# Completing a square for each off-diagonal term: 4 electrons in 3 orbitals of Ni(CO)₄ with its Ni–C2, Ni–C4, Ni–C6 and Ni–C8 bonds stretched to 2.10 Å

Ni(CO)₄, tetrahedral at the metal, with its Ni–C2, Ni–C4, Ni–C6 and Ni–C8 bonds stretched from 1.76 to 2.10 Å. Bond lengths in Å: C8–O9 1.15. We keep 4 electrons in 3 localized RHF/6-31G orbitals, and freeze the other 80. Filled in the mean field: 1 = π(C8–O9), 2 = dz²(Ni). Empty: 3 = π*(C8–O9).

H = Σ h_pq E_pq + ½ Σ (pq|rs) (E_pq E_rs − δ_qr E_ps), where E_pq = a†_p↑ a_q↑ + a†_p↓ a_q↓. It is defined by these rounded integrals, in units of 10 millihartree, with h_pq = h_qp and (pq|rs) = (qp|rs) = (rs|pq). Any others are zero.
h11 = −164, h22 = −163, h33 = −122, h13 = 4, h23 = 3
(11|11) = 64, (11|22) = 18, (11|33) = 51, (22|22) = 89, (22|33) = 26, (33|33) = 55
(13|13) = 14, (23|23) = 1
(11|12) = −1, (11|13) = −12, (11|23) = 3, (22|12) = −1, (22|13) = 4, (22|23) = −8, (33|13) = 2, (33|23) = 2
(12|13) = 1

Proved bounds are rounded outwards, the gaps between them come from the printed numbers, and a number after “at most” is rounded up. Means, estimates and other approximate numbers below are rounded one at a time, so a list of them can miss its exact total in the last digit, and one that shows as zero may just be small. The bounds and gains that are used to compare choices come from unrounded coefficients, so a proof with rounded ones can differ from them. Choices that are combined are tuned again together, so their gains do not simply add.

The aim is to bound the lowest energy E with two up and two down electrons from below, by using the Cauchy–Schwarz inequality to trade every term that moves electrons for terms that only count them.

## A trial state

H is small enough to diagonalize numerically, so we use the ground state and its energy to choose a short trial state, allowing up to nine configurations and 30 determinants in all. For an upper bound, mix these configurations, where |↑2↓⟩ means a†_1↑ a†_2↑ a†_2↓ a†_3↓ acting on the vacuum, and so on:
φ1 = |220⟩
φ2 = |022⟩
φ3 = |↑2↓⟩ − |↓2↑⟩
The determinant |220⟩ has the energy −2·164 − 2·163 + 64 + 89 + 4·18 = −429. By the Slater–Condon rules, the lower triangle of ⟨φi|H + 429|φj⟩ is
φ1: 0
φ2: 14, 105
φ3: 0, 28, 116
Take ψ = 50 φ1 − 7 φ2 + 2 φ3. Then ⟨ψ|H + 429|ψ⟩ = −4975 and ⟨ψ|ψ⟩ = 2557, so E ≤ −429 − 4975/2557 ≤ −430.94.

## The terms to pay for

Write a1 = a_1↑ and b1 = a_1↓, x1 = a1†a1 and y1 = b1†b1 for their occupations, x1′ = 1 − x1, and so on. Let D be the part of H that is diagonal in these occupations. The ground state can be taken even or odd under reversing all spins. Then a term and its mirror image have the same mean, so we add their coefficients, and we average over each determinant and its mirror image. Measured from −429, D has the values
|220⟩ 0, |2↑↓⟩ 30, |↑2↓⟩ 44, |↑↓2⟩ 70, |022⟩ 105, |202⟩ 152

The amplitude of a single hop can depend on the other occupations. Wherever the hop can act, we can rewrite it by using x + x′ = 1 and the fixed numbers of electrons: the x′ add up to 1 and the y′ add up to 1. We choose the form whose pieces will be cheapest, which usually means factors that are rarely 1 in ψ:
a2†a1: −2 y1 − 2 y2 becomes −2 y1′ − 2 y2′ − 4 y3′
a3†a1: 8 − 24 y1 + 8 x2 + 8 y2 + 4 y3 becomes 28 y1′ − 4 y2′
a3†a2: 6 + 4 x1 + 6 y1 − 16 y2 + 4 y3 becomes −2 y1′ + 20 y2′

The rest of H is then Σ t (X + X†), with these terms.

| term | X | t | 2t ⟨X⟩ in ψ |
| --- | --- | --- | --- |
| 1 | a1†b3†b1a2 | 2 | 0.00 |
| 2 | a1†b3†b1a3 | 14 | 0.04 |
| 3 | a2†b3†b1a1 | 2 | 0.00 |
| 4 | a2†b3†b2a3 | 1 | 0.00 |
| 5 | a3†b3†b1a1 | 14 | −3.83 |
| 6 | a3†b3†b2a2 | 1 | 0.00 |
| 7 | y1′a2†a1 | −2 | 0.00 |
| 8 | y2′a2†a1 | −2 | 0.00 |
| 9 | y3′a2†a1 | −4 | 0.00 |
| 10 | y1′a3†a1 | 28 | −0.31 |
| 11 | y2′a3†a1 | −4 | 0.00 |
| 12 | y1′a3†a2 | −2 | 0.00 |
| 13 | y2′a3†a2 | 20 | 0.00 |

## Choosing how to factor each term

If X = ±A†B, and α and β are positive with αβ ≥ t², then
α A†A + β B†B + t (X + X†) = (αA ± tB)†(αA ± tB)/α + (β − t²/α) B†B ≥ 0.
So the term can be traded for −α A†A − β B†B, which is diagonal. In a state where these two have the means p and q, the best ratio is α/β = q/p, and the trade costs 2|t| √(pq). We want the factoring with the smallest pq, among those with at most two fermion operators in each factor. To estimate p and q, use ψ, adding 0.001 to the probability of every determinant, without normalizing again, so that none is free.

Term 2, a1†b3†b1a3:
(b3a1)†(b1a3): ⟨x1y3⟩ ≈ 0.0056 and ⟨x3y1⟩ ≈ 0.0056, which costs about 0.16
−(b1†a1)†(b3†a3): ⟨x1y1′⟩ ≈ 0.0036 and ⟨x3y3′⟩ ≈ 0.0036, which costs about 0.10
(a3†a1)†(b3†b1): ⟨x1x3′⟩ ≈ 0.982 and ⟨y1y3′⟩ ≈ 0.982, which costs about 27.50
(b1†b3)†(a1†a3): ⟨y1′y3⟩ ≈ 0.0237 and ⟨x1′x3⟩ ≈ 0.0237, which costs about 0.66
−(a3†b3)†(a1†b1): ⟨x3′y3⟩ ≈ 0.0036 and ⟨x1′y1⟩ ≈ 0.0036, which costs about 0.10
(a3†b1†)†(a1†b3†): ⟨x3′y1′⟩ ≈ 0.0026 and ⟨x1′y3′⟩ ≈ 0.0026, which costs about 0.07
Take (a3†b1†)†(a1†b3†).

Term 5, a3†b3†b1a1:
(b3a3)†(b1a1): ⟨x3y3⟩ ≈ 0.02316 and ⟨x1y1⟩ ≈ 0.98171, which costs about 4.22
−(b1†a3)†(b3†a1): ⟨x3y1′⟩ ≈ 0.02116 and ⟨x1y3′⟩ ≈ 0.97971, which costs about 4.03
(a1†a3)†(b3†b1): ⟨x1′x3⟩ ≈ 0.0237 and ⟨y1y3′⟩ ≈ 0.9823, which costs about 4.27
(b1†b3)†(a3†a1): ⟨y1′y3⟩ ≈ 0.0237 and ⟨x1x3′⟩ ≈ 0.9823, which costs about 4.27
−(a1†b3)†(a3†b1): ⟨x1′y3⟩ ≈ 0.02116 and ⟨x3′y1⟩ ≈ 0.97971, which costs about 4.03
(a1†b1†)†(a3†b3†): ⟨x1′y1′⟩ ≈ 0.02016 and ⟨x3′y3′⟩ ≈ 0.97871, which costs about 3.93
Take (a1†b1†)†(a3†b3†).

Term 9, y3′a2†a1:
(b3†a2)†(b3†a1): ⟨x2y3′⟩ ≈ 0.981 and ⟨x1y3′⟩ ≈ 0.980, which costs about 7.84
−(a1†b3†)†(a2†b3†): ⟨x1′y3′⟩ ≈ 0.003 and ⟨x2′y3′⟩ ≈ 0.001, which costs about 0.01
(y3′)†(a2†a1): ⟨y3′⟩ ≈ 0.982 and ⟨x1x2′⟩ ≈ 0.003, which costs about 0.43
(a1†a2)†(y3′): ⟨x1′x2⟩ ≈ 0.0237 and ⟨y3′⟩ ≈ 0.9823, which costs about 1.22
Take −(a1†b3†)†(a2†b3†).

Term 10, y1′a3†a1:
(b1†a3)†(b1†a1): ⟨x3y1′⟩ ≈ 0.0212 and ⟨x1y1′⟩ ≈ 0.0036, which costs about 0.49
−(a1†b1†)†(a3†b1†): ⟨x1′y1′⟩ ≈ 0.02016 and ⟨x3′y1′⟩ ≈ 0.00256, which costs about 0.40
(y1′)†(a3†a1): ⟨y1′⟩ ≈ 0.02373 and ⟨x1x3′⟩ ≈ 0.98227, which costs about 8.55
(a1†a3)†(y1′): ⟨x1′x3⟩ ≈ 0.0237 and ⟨y1′⟩ ≈ 0.0237, which costs about 1.33
Take −(a1†b1†)†(a3†b1†).

## Balancing the squares

Factor the other terms by the same rule. The bound will be the lowest value of what is left of D, so no determinant may be lowered too far. Each proof is tuned with a small margin for rounding and a slight preference for small α and β, which can lower its bound a little. With the ratios that suit ψ, |↑2↓⟩ would be left at about −11.8. Shifting the ratios numerically, to make the lowest value as high as possible, gives these.

| term | t | X | α A†A | β B†B | slack in ψ |
| --- | --- | --- | --- | --- | --- |
| 1 | 2 | (a2†b1†)†(a1†b3†) | 13 x2′y1′ | 0.31 x1′y3′ | 0.00 |
| 2 | 14 | (a3†b1†)†(a1†b3†) | 14 x3′y1′ | 14 x1′y3′ | 0.09 |
| 3 | 2 | (a1†b1†)†(a2†b3†) | 0.19 x1′y1′ | 22 x2′y3′ | 0.00 |
| 4 | 1 | (a3†b2†)†(a2†b3†) | x3′y2′ | x2′y3′ | 0.00 |
| 5 | 14 | (a1†b1†)†(a3†b3†) | 93.9 x1′y1′ | 2.09 x3′y3′ | 0.01 |
| 6 | 1 | (a2†b2†)†(a3†b3†) | 98 x2′y2′ | 0.02 x3′y3′ | 0.02 |
| 7 | −2 | −(a1†b1†)†(a2†b1†) | 0.14 x1′y1′ | 29 x2′y1′ | 0.00 |
| 8 | −2 | −(a1†b2†)†(a2†b2†) | 2 x1′y2′ | 2 x2′y2′ | 0.00 |
| 9 | −4 | −(a1†b3†)†(a2†b3†) | 0.8 x1′y3′ | 20 x2′y3′ | 0.00 |
| 10 | 28 | −(a1†b1†)†(a3†b1†) | 12.55 x1′y1′ | 62.5 x3′y1′ | 0.03 |
| 11 | −4 | −(a1†b2†)†(a3†b2†) | 5.13 x1′y2′ | 3.12 x3′y2′ | 0.00 |
| 12 | −2 | −(a2†b1†)†(a3†b1†) | 13 x2′y1′ | 0.31 x3′y1′ | 0.00 |
| 13 | 20 | −(a2†b2†)†(a3†b2†) | 25.6 x2′y2′ | 15.63 x3′y2′ | 0.00 |

What is left of D is
|220⟩ −2.11, |2↑↓⟩ −1.375, |↑2↓⟩ −1.96, |↑↓2⟩ 38.935, |022⟩ −1.78, |202⟩ 26.4
Its lowest value gives E ≥ −429 − 2.11 = −431.11. That is at most 0.17 below the upper bound. The slacks in the table account for 0.15, and determinants that are left above the lowest for 0.01. Rounding accounts for the remaining 0.01.

## Looking for better squares

No ratios can do much better with these squares, because they can't rule out a mixture of determinants with about these probabilities, each including its mirror image, in which the terms lower the energy by as much as the squares allow:
|220⟩ 0.970, |2↑↓⟩ 0.00027, |↑2↓⟩ 0.0084, |↑↓2⟩ 0.000036, |022⟩ 0.021, |202⟩ 0.000063
These are rounded, and any under 0.000001 are left out, so they may not add up to exactly 1.

A new square can help only if it rules that mixture out.
- Another factoring can help only if its pq is smaller for the mixture.
- Putting 1 = a†a + aa† between A† and B, for any spin orbital, gives factors with one more fermion operator, which lower fewer determinants.
- A square of two products lets its term lower the energy, whatever its sign in ψ. If the term doesn't really lower the energy, add a third product that cancels the other two on ψ. Its cross terms change other terms' coefficients.

For each term, we scan all the other factorings, and all the ways to insert 1 just once in its present factoring, to find which cost least for the mixture. We also scan the terms' factors for a third product that cancels well. The candidates are the most promising few of each kind, judged by their costs and by the terms' signs in ψ.

With the best unrounded ratios, the squares so far give about −431.08. Here are the candidates that the scan picks, with costs from the unrounded probabilities, and each with the rise from that when all the ratios are balanced again (computed, not proved).
1. Square a3†b1† + a1†b3† − 0.57 a1†b1† for term 2. That term's full cost for the mixture is 0.12, and it contributes 0.04 in ψ. Rise: 0.11.
2. Factor some of term 4 as (b2†b3)†(a2†a3). Its cost for the mixture goes from 0.00 to 0.00. Rise: 0.00.
3. Factor some of term 8 as (b2†a2)†(b2†a1). Its cost for the mixture goes from 0.00 to 0.00. Rise: 0.00.
4. Square a1†b3† + a2†b3† − 0.29 a1†b1† for term 9. That term's full cost for the mixture is 0.01, and it contributes 0.00 in ψ. Rise: 0.00.
5. Square a1†b1† − a3†b1† − 2.5 a1†b3† for term 10. That term's full cost for the mixture is 0.53, and it contributes −0.31 in ψ. Rise: 0.11.
We add them in turn, largest rise first, and keep up to four that each gain more than 0.03 plus 6% of the gap to the upper bound, both alone and on top of those already kept. If together they close less than 15% of that gap, we keep none.
Take candidate 1, for a bound of about −430.97.

We scan again, and try five candidates, but none raises the bound by as much as 0.01 (computed, not proved).

## The improved proof

With |A|² = A†A, subtract
14|a3†b1† + a1†b3† − 0.57 a1†b1†|², which takes 14 x3′y1′ + 14 x1′y3′ + 4.5486 x1′y1′ from D
That leaves t = 0 for term 2 and t = 12.04 for term 10.

| term | t | X | α A†A | β B†B | slack in ψ |
| --- | --- | --- | --- | --- | --- |
| 1 | 2 | (a2†b1†)†(a1†b3†) | 5.5 x2′y1′ | 0.73 x1′y3′ | 0.00 |
| 3 | 2 | (a1†b1†)†(a2†b3†) | 0.15 x1′y1′ | 27 x2′y3′ | 0.00 |
| 4 | 1 | (a3†b2†)†(a2†b3†) | x3′y2′ | x2′y3′ | 0.00 |
| 5 | 14 | (a1†b1†)†(a3†b3†) | 99.4 x1′y1′ | 1.98 x3′y3′ | 0.01 |
| 6 | 1 | (a2†b2†)†(a3†b3†) | 98 x2′y2′ | 0.02 x3′y3′ | 0.02 |
| 7 | −2 | −(a1†b1†)†(a2†b1†) | 0.15 x1′y1′ | 27 x2′y1′ | 0.00 |
| 8 | −2 | −(a1†b2†)†(a2†b2†) | 2 x1′y2′ | 2 x2′y2′ | 0.00 |
| 9 | −4 | −(a1†b3†)†(a2†b3†) | 1.49 x1′y3′ | 10.8 x2′y3′ | 0.00 |
| 10 | 12.04 | −(a1†b1†)†(a3†b1†) | 2.39 x1′y1′ | 60.7 x3′y1′ | 0.01 |
| 11 | −4 | −(a1†b2†)†(a3†b2†) | 4.07 x1′y2′ | 3.94 x3′y2′ | 0.00 |
| 12 | −2 | −(a2†b1†)†(a3†b1†) | 5.5 x2′y1′ | 0.73 x3′y1′ | 0.00 |
| 13 | 20 | −(a2†b2†)†(a3†b2†) | 20.3 x2′y2′ | 19.71 x3′y2′ | 0.00 |

What is left of D is
|220⟩ −2, |2↑↓⟩ −1.725, |↑2↓⟩ −1.825, |↑↓2⟩ 47.965, |022⟩ −1.6386, |202⟩ 31.7
Its lowest value gives E ≥ −429 − 2 = −431. That is at most 0.06 below the upper bound. The slacks in the table account for 0.04, the squares of three products for 0.00, and determinants that are left above the lowest for 0.01. Rounding accounts for the remaining 0.01.

## Result

So −431.00 ≤ E ≤ −430.94 is proved for this Hamiltonian. The window is 0.06 wide (about 0.60 millihartree), against the 1.94 by which the upper bound lies below the lowest determinant. Diagonalizing in floating point gives E ≈ −430.96, which isn't part of the proof.

# The same method for the out-of-plane π electrons of isocyanic acid

Isocyanic acid (CHNO, SMILES N=C=O). Bond lengths in Å: N–C 1.19; C–O 1.15. We keep 4 electrons in 3 delocalized RHF/cc-pVDZ orbitals, named by their main parts, and freeze the other 18. Filled in the mean field: 1 = p(N) + p(C) + p(O), 2 = p(N) − p(O). Empty: 3 = p(N) − p(C) + p(O). Only the repulsion integrals that round to at least 40 millihartree in size are kept, and the mean field of the others is included in h.

H = Σ h_pq E_pq + ½ Σ (pq|rs) (E_pq E_rs − δ_qr E_ps), where E_pq = a†_p↑ a_q↑ + a†_p↓ a_q↓. It is defined by these rounded integrals, in units of 10 millihartree, with h_pq = h_qp and (pq|rs) = (qp|rs) = (rs|pq). Any others are zero.
h11 = −185, h22 = −161, h33 = −131, h12 = 8, h13 = 3, h23 = 6
(11|11) = 50, (11|22) = 42, (11|33) = 48, (22|22) = 47, (22|33) = 44, (33|33) = 53
(12|12) = 15, (13|13) = 10, (23|23) = 11
(11|12) = −8, (11|23) = −7, (22|13) = 4, (22|23) = 4, (33|13) = −5
(12|13) = −4, (12|23) = 11

The aim is to bound the lowest energy E with two up and two down electrons from below, by using the Cauchy–Schwarz inequality to trade every term that moves electrons for terms that only count them.

## A trial state

H is small enough to diagonalize numerically, so we use the ground state and its energy to choose a short trial state, allowing up to nine configurations and 30 determinants in all. For an upper bound, mix these configurations, where |↑2↓⟩ means a†_1↑ a†_2↑ a†_2↓ a†_3↓ acting on the vacuum, and so on:
φ1 = |220⟩
φ2 = |202⟩
φ3 = |022⟩
φ4 = |↑2↓⟩ − |↓2↑⟩
The determinant |220⟩ has the energy −2·185 − 2·161 + 50 + 47 + 4·42 − 2·15 = −457. By the Slater–Condon rules, the lower triangle of ⟨φi|H + 457|φj⟩ is
φ1: 0
φ2: 11, 100
φ3: 10, 15, 127
φ4: 0, −22, −10, 140
Take ψ = 50 φ1 − 5 φ2 − 3 φ3 − φ4. Then ⟨ψ|H + 457|ψ⟩ = −4547 and ⟨ψ|ψ⟩ = 2536, so E ≤ −457 − 4547/2536 ≤ −458.79.

## The terms to pay for

The ground state can be taken even or odd under reversing all spins. Then a term and its mirror image have the same mean, so we add their coefficients, and we average over each determinant and its mirror image. Measured from −457, D has the values
|220⟩ 0, |2↑↓⟩ 44, |↑2↓⟩ 60, |202⟩ 100, |↑↓2⟩ 107, |022⟩ 127

The amplitude of a single hop can depend on the other occupations. Wherever the hop can act, we can rewrite it by using x + x′ = 1 and the fixed numbers of electrons: the x′ add up to 1 and the y′ add up to 1. We choose the form whose pieces will be cheapest, which usually means factors that are rarely 1 in ψ:
a2†a1: 16 − 16 y1 becomes 16 y1′
a3†a1: 6 − 14 x2 + 8 y2 − 10 y3 becomes −10 y1′ − 18 y2′
a3†a2: 12 − 6 x1 − 14 y1 + 8 y2 becomes 14 y1′ − 8 y2′

The rest of H is then Σ t (X + X†), with these terms.

| term | X | t | 2t ⟨X⟩ in ψ |
| --- | --- | --- | --- |
| 1 | a1†b2†b1a2 | 15 | 0.00 |
| 2 | a1†b3†b1a2 | −8 | 0.00 |
| 3 | a1†b3†b2a2 | 22 | −0.09 |
| 4 | a1†b3†b1a3 | 10 | 0.01 |
| 5 | a2†b2†b1a1 | 15 | 0.18 |
| 6 | a2†b3†b1a1 | −8 | 0.00 |
| 7 | a2†b3†b2a1 | 22 | 0.00 |
| 8 | a2†b3†b2a3 | 11 | 0.00 |
| 9 | a3†b3†b1a1 | 10 | −1.18 |
| 10 | a3†b3†b2a2 | 11 | −2.17 |
| 11 | y1′a2†a1 | 16 | 0.00 |
| 12 | y1′a3†a1 | −10 | −0.02 |
| 13 | y2′a3†a1 | −18 | 0.00 |
| 14 | y1′a3†a2 | 14 | 0.00 |
| 15 | y2′a3†a2 | −8 | 0.00 |

## Choosing how to factor each term

Term 3, a1†b3†b2a2:
(b3a1)†(b2a2): ⟨x1y3⟩ ≈ 0.01425 and ⟨x2y2⟩ ≈ 0.99414, which costs about 5.24
−(b2†a1)†(b3†a2): ⟨x1y2′⟩ ≈ 0.01186 and ⟨x2y3′⟩ ≈ 0.98820, which costs about 4.76
(a2†a1)†(b3†b2): ⟨x1x2′⟩ ≈ 0.01286 and ⟨y2y3′⟩ ≈ 0.98920, which costs about 4.96
(b2†b3)†(a1†a2): ⟨y2′y3⟩ ≈ 0.013 and ⟨x1′x2⟩ ≈ 0.007, which costs about 0.42
−(a2†b3)†(a1†b2): ⟨x2′y3⟩ ≈ 0.012 and ⟨x1′y2⟩ ≈ 0.006, which costs about 0.37
(a2†b2†)†(a1†b3†): ⟨x2′y2′⟩ ≈ 0.0109 and ⟨x1′y3′⟩ ≈ 0.0014, which costs about 0.17
Take (a2†b2†)†(a1†b3†).

Term 9, a3†b3†b1a1:
(b3a3)†(b1a1): ⟨x3y3⟩ ≈ 0.0174 and ⟨x1y1⟩ ≈ 0.9997, which costs about 2.64
−(b1†a3)†(b3†a1): ⟨x3y1′⟩ ≈ 0.00555 and ⟨x1y3′⟩ ≈ 0.98780, which costs about 1.48
(a1†a3)†(b3†b1): ⟨x1′x3⟩ ≈ 0.007 and ⟨y1y3′⟩ ≈ 0.989, which costs about 1.66
(b1†b3)†(a3†a1): ⟨y1′y3⟩ ≈ 0.007 and ⟨x1x3′⟩ ≈ 0.989, which costs about 1.66
−(a1†b3)†(a3†b1): ⟨x1′y3⟩ ≈ 0.00555 and ⟨x3′y1⟩ ≈ 0.98780, which costs about 1.48
(a1†b1†)†(a3†b3†): ⟨x1′y1′⟩ ≈ 0.00455 and ⟨x3′y3′⟩ ≈ 0.98680, which costs about 1.34
Take (a1†b1†)†(a3†b3†).

Term 10, a3†b3†b2a2:
(b3a3)†(b2a2): ⟨x3y3⟩ ≈ 0.0174 and ⟨x2y2⟩ ≈ 0.9941, which costs about 2.89
−(b2†a3)†(b3†a2): ⟨x3y2′⟩ ≈ 0.01186 and ⟨x2y3′⟩ ≈ 0.98820, which costs about 2.38
(a2†a3)†(b3†b2): ⟨x2′x3⟩ ≈ 0.01286 and ⟨y2y3′⟩ ≈ 0.98920, which costs about 2.48
(b2†b3)†(a3†a2): ⟨y2′y3⟩ ≈ 0.01286 and ⟨x2x3′⟩ ≈ 0.98920, which costs about 2.48
−(a2†b3)†(a3†b2): ⟨x2′y3⟩ ≈ 0.01186 and ⟨x3′y2⟩ ≈ 0.98820, which costs about 2.38
(a2†b2†)†(a3†b3†): ⟨x2′y2′⟩ ≈ 0.0109 and ⟨x3′y3′⟩ ≈ 0.9868, which costs about 2.28
Take (a2†b2†)†(a3†b3†).

Term 11, y1′a2†a1:
(b1†a2)†(b1†a1): ⟨x2y1′⟩ ≈ 0.0059 and ⟨x1y1′⟩ ≈ 0.0024, which costs about 0.12
−(a1†b1†)†(a2†b1†): ⟨x1′y1′⟩ ≈ 0.005 and ⟨x2′y1′⟩ ≈ 0.001, which costs about 0.07
(y1′)†(a2†a1): ⟨y1′⟩ ≈ 0.0069 and ⟨x1x2′⟩ ≈ 0.0129, which costs about 0.30
(a1†a2)†(y1′): ⟨x1′x2⟩ ≈ 0.007 and ⟨y1′⟩ ≈ 0.007, which costs about 0.22
Take −(a1†b1†)†(a2†b1†).

Term 13, y2′a3†a1:
(b2†a3)†(b2†a1): ⟨x3y2′⟩ ≈ 0.012 and ⟨x1y2′⟩ ≈ 0.012, which costs about 0.43
−(a1†b2†)†(a3†b2†): ⟨x1′y2′⟩ ≈ 0.001 and ⟨x3′y2′⟩ ≈ 0.001, which costs about 0.04
(y2′)†(a3†a1): ⟨y2′⟩ ≈ 0.01286 and ⟨x1x3′⟩ ≈ 0.98920, which costs about 4.06
(a1†a3)†(y2′): ⟨x1′x3⟩ ≈ 0.007 and ⟨y2′⟩ ≈ 0.013, which costs about 0.34
Take −(a1†b2†)†(a3†b2†).

## Balancing the squares

Factor the other terms by the same rule. With the ratios that suit ψ, |022⟩ would be left at about −60.3. Shifting the ratios numerically, to make the lowest value as high as possible, gives these.

| term | t | X | α A†A | β B†B | slack in ψ |
| --- | --- | --- | --- | --- | --- |
| 1 | 15 | (a2†b1†)†(a1†b2†) | 15 x2′y1′ | 15 x1′y2′ | 0.00 |
| 2 | −8 | (a2†b1†)†(a1†b3†) | 15.5 x2′y1′ | 4.13 x1′y3′ | 0.00 |
| 3 | 22 | (a2†b2†)†(a1†b3†) | 6.97 x2′y2′ | 69.5 x1′y3′ | 0.01 |
| 4 | 10 | (a3†b1†)†(a1†b3†) | 10 x3′y1′ | 10 x1′y3′ | 0.02 |
| 5 | 15 | (a1†b1†)†(a2†b2†) | 19.9 x1′y1′ | 11.31 x2′y2′ | 0.36 |
| 6 | −8 | (a1†b1†)†(a2†b3†) | 3.1 x1′y1′ | 20.7 x2′y3′ | 0.01 |
| 7 | 22 | (a1†b2†)†(a2†b3†) | 39.2 x1′y2′ | 12.35 x2′y3′ | 0.00 |
| 8 | 11 | (a3†b2†)†(a2†b3†) | 11 x3′y2′ | 11 x2′y3′ | 0.00 |
| 9 | 10 | (a1†b1†)†(a3†b3†) | 98.4 x1′y1′ | 1.02 x3′y3′ | 0.17 |
| 10 | 11 | (a2†b2†)†(a3†b3†) | 81.6 x2′y2′ | 1.49 x3′y3′ | 0.10 |
| 11 | 16 | −(a1†b1†)†(a2†b1†) | 3.46 x1′y1′ | 74.1 x2′y1′ | 0.01 |
| 12 | −10 | −(a1†b1†)†(a3†b1†) | 4.21 x1′y1′ | 23.8 x3′y1′ | 0.00 |
| 13 | −18 | −(a1†b2†)†(a3†b2†) | 32.1 x1′y2′ | 10.1 x3′y2′ | 0.00 |
| 14 | 14 | −(a2†b1†)†(a3†b1†) | 27.2 x2′y1′ | 7.21 x3′y1′ | 0.00 |
| 15 | −8 | −(a2†b2†)†(a3†b2†) | 2.33 x2′y2′ | 27.5 x3′y2′ | 0.02 |

What is left of D is
|220⟩ −2.51, |2↑↓⟩ −2.325, |↑2↓⟩ −2.32, |202⟩ −2.21, |↑↓2⟩ −2.05, |022⟩ −2.07
Its lowest value gives E ≥ −457 − 2.51 = −459.51. That is at most 0.72 below the upper bound. The slacks in the table account for 0.70, and determinants that are left above the lowest for 0.00. Rounding accounts for the remaining 0.02.

## Looking for better squares

No ratios can do much better with these squares, because they can't rule out a mixture of determinants with about these probabilities, each including its mirror image, in which the terms lower the energy by as much as the squares allow:
|220⟩ 0.965, |2↑↓⟩ 0.0029, |↑2↓⟩ 0.0035, |202⟩ 0.017, |↑↓2⟩ 0.00091, |022⟩ 0.0099
These are rounded, and any under 0.000001 are left out, so they may not add up to exactly 1.

With the best unrounded ratios, the squares so far give about −459.49. Here are the candidates that the scan picks, with costs from the unrounded probabilities, and each with the rise from that when all the ratios are balanced again (computed, not proved).
1. Square a2†b2† + a1†b3† − 1.3 a1†b1† for term 3. That term's full cost for the mixture is 0.24, and it contributes −0.09 in ψ. Rise: 0.00.
2. Square a1†b1† + a2†b2† + 0.16 a3†b3† for term 5. That term's full cost for the mixture is 0.39, and it contributes 0.18 in ψ. Rise: 0.59.
3. Factor some of term 12 as (b1†a3)†(b1†a1). Its cost for the mixture goes from 0.08 to 0.09. Rise: 0.00.
4. Factor some of term 15 as (b2†a3)†(b2†a2). Its cost for the mixture goes from 0.08 to 0.09. Rise: 0.00.
5. Square a2†b2† + a3†b2† − 1.7 a1†b1† for term 15. That term's full cost for the mixture is 0.08, and it contributes 0.00 in ψ. Rise: 0.00.
Take candidate 2, for a bound of about −458.90.

What can't be ruled out now is a mixture of determinants with about these probabilities, each including its mirror image, in which the terms lower the energy by as much as the squares allow:
|220⟩ 0.978, |2↑↓⟩ 0.0019, |↑2↓⟩ 0.0023, |202⟩ 0.012, |↑↓2⟩ 0.00056, |022⟩ 0.0054
These are rounded, and any under 0.000001 are left out, so they may not add up to exactly 1.

With the best unrounded ratios, the squares so far give about −458.90. Here are the candidates that the scan picks, with costs from the unrounded probabilities, and each with the rise from that when all the ratios are balanced again (computed, not proved).
1. Square a2†b2† + a1†b3† − 1.3 a1†b1† for term 3. That term's full cost for the mixture is 0.16, and it contributes −0.09 in ψ. Rise: 0.00.
2. Square a1†b1† − a2†b3† − 0.6 a2†b2† for term 6. That term's full cost for the mixture is 0.04, and it contributes 0.00 in ψ. Rise: 0.04.
3. Factor some of term 12 as (b1†a3)†(b1†a1). Its cost for the mixture goes from 0.05 to 0.06. Rise: 0.00.
4. Factor some of term 15 as (b2†a3)†(b2†a2). Its cost for the mixture goes from 0.05 to 0.06. Rise: 0.00.
5. Square a2†b2† + a3†b2† − 1.7 a1†b1† for term 15. That term's full cost for the mixture is 0.05, and it contributes 0.00 in ψ. Rise: 0.04.
Take candidate 2, for a bound of about −458.86.

We allow only two rounds, so we stop here.

## The improved proof

With |A|² = A†A, subtract
19.8|a1†b1† + a2†b2† + 0.16 a3†b3†|², which takes 19.8 x1′y1′ + 19.8 x2′y2′ + 0.50688 x3′y3′ from D
8|a1†b1† − a2†b3† − 0.6 a2†b2†|², which takes 8 x1′y1′ + 8 x2′y3′ + 2.88 x2′y2′ from D
That leaves t = 0 for term 5, t = 0 for term 6, t = 6.832 for term 9, t = 7.832 for term 10 and t = −3.2 for term 15.

| term | t | X | α A†A | β B†B | slack in ψ |
| --- | --- | --- | --- | --- | --- |
| 1 | 15 | (a2†b1†)†(a1†b2†) | 15 x2′y1′ | 15 x1′y2′ | 0.00 |
| 2 | −8 | (a2†b1†)†(a1†b3†) | 20 x2′y1′ | 3.2 x1′y3′ | 0.00 |
| 3 | 22 | (a2†b2†)†(a1†b3†) | 6.69 x2′y2′ | 72.4 x1′y3′ | 0.01 |
| 4 | 10 | (a3†b1†)†(a1†b3†) | 10 x3′y1′ | 10 x1′y3′ | 0.02 |
| 7 | 22 | (a1†b2†)†(a2†b3†) | 23.7 x1′y2′ | 20.43 x2′y3′ | 0.00 |
| 8 | 11 | (a3†b2†)†(a2†b3†) | 11 x3′y2′ | 11 x2′y3′ | 0.00 |
| 9 | 6.832 | (a1†b1†)†(a3†b3†) | 93 x1′y1′ | 0.51 x3′y3′ | 0.02 |
| 10 | 7.832 | (a2†b2†)†(a3†b3†) | 71.7 x2′y2′ | 0.86 x3′y3′ | 0.01 |
| 11 | 16 | −(a1†b1†)†(a2†b1†) | 2.89 x1′y1′ | 88.6 x2′y1′ | 0.01 |
| 12 | −10 | −(a1†b1†)†(a3†b1†) | 4.53 x1′y1′ | 22.1 x3′y1′ | 0.00 |
| 13 | −18 | −(a1†b2†)†(a3†b2†) | 19.4 x1′y2′ | 16.71 x3′y2′ | 0.00 |
| 14 | 14 | −(a2†b1†)†(a3†b1†) | 35 x2′y1′ | 5.6 x3′y1′ | 0.00 |
| 15 | −3.2 | −(a2†b2†)†(a3†b2†) | 0.43 x2′y2′ | 24 x3′y2′ | 0.00 |

What is left of D is
|220⟩ −1.87688, |2↑↓⟩ −1.57, |↑2↓⟩ −1.65, |202⟩ −1.5, |↑↓2⟩ −1.35, |022⟩ −1.22
Its lowest value gives E ≥ −457 − 1.87688 = −458.87688. That is at most 0.09 below the upper bound. The slacks in the table account for 0.07, the squares of three products for 0.00, and determinants that are left above the lowest for 0.01. Rounding accounts for the remaining 0.01.

## Result

So, rounding outwards, −458.88 ≤ E ≤ −458.79 is proved for this Hamiltonian. The window is 0.09 wide (about 0.90 millihartree), against the 1.79 by which the upper bound lies below the lowest determinant. Diagonalizing in floating point gives E ≈ −458.80, which isn't part of the proof.